An entropy bound for a polygonal well

(a) A particle in the plane has H = −∇² + N (ħ²/2m = 1), where N = max[|−2x − y|, |2x|]. Enclose its lowest energy E₀.
(b) As in (a), with N = max[|−3x|, |−2x − y|].
(c) As in (a), with N = max[|−4x|, |−2x − y|].

Bounds are rounded outwards (lower ones down, upper ones up). Percentage gaps come from the rounded numbers as printed.

(a) Cut the polygon N ≤ 1 into triangles from the origin, which come in opposite pairs. Half of the polygon's sides are
  −2x − y = 1 from (−1/2, 0) to (1/2, −2): area 1/2, |∇N|² = 5
  2x = 1 from (1/2, −2) to (1/2, 0): area 1/2, |∇N|² = 4
So its area is A = 2(1/2 + 1/2) = 2, and |∇N|² has the mean μ = 2(5/2 + 2)/2 = 9/2.

The logarithmic Sobolev inequality and Gibbs's principle give βE₀ ≥ 2 + ln(πβ/Z) for every β > 0, where Z = ∫exp(−βN) = 2A/β². The best β makes the right side 3. The logarithmic Sobolev bound is E₀ ≥ 3(π/(2eA))^(1/3) = 3(π/(4e))^(1/3) > 1.98.

The state exp(−aN²/2) has the energy μa + √(π/(4a)). The best width of the trial state gives E₀ ≤ 3(πμ/16)^(1/3) = 3(9π/32)^(1/3) < 2.88.

So 1.98 ≤ E₀ ≤ 2.88, a gap of 31% of the upper bound. A grid gives about 2.28 (uncertified).

(b) Half of the polygon's sides are
  −3x = 1 from (−1/3, 5/3) to (−1/3, −1/3): area 1/3, |∇N|² = 9
  −2x − y = 1 from (−1/3, −1/3) to (1/3, −5/3): area 1/3, |∇N|² = 5
So its area is A = 2(1/3 + 1/3) = 4/3, and |∇N|² has the mean μ = 2(3 + 5/3)/(4/3) = 7.

The logarithmic Sobolev bound is E₀ ≥ 3(π/(2eA))^(1/3) = 3(3π/(8e))^(1/3) > 2.27.

The best width of the trial state gives E₀ ≤ 3(πμ/16)^(1/3) = 3(7π/16)^(1/3) < 3.34.

So 2.27 ≤ E₀ ≤ 3.34, a gap of 32% of the upper bound. A grid gives about 2.65 (uncertified).

(c) Half of the polygon's sides are
  −4x = 1 from (−1/4, 3/2) to (−1/4, −1/2): area 1/4, |∇N|² = 16
  −2x − y = 1 from (−1/4, −1/2) to (1/4, −3/2): area 1/4, |∇N|² = 5
So its area is A = 2(1/4 + 1/4) = 1, and |∇N|² has the mean μ = 2(4 + 5/4) = 21/2.

The logarithmic Sobolev bound is E₀ ≥ 3(π/(2eA))^(1/3) = 3(π/(2e))^(1/3) > 2.49.

The best width of the trial state gives E₀ ≤ 3(πμ/16)^(1/3) = 3(21π/32)^(1/3) < 3.82.

So 2.49 ≤ E₀ ≤ 3.82, a gap of 35% of the upper bound. A grid gives about 3.02 (uncertified).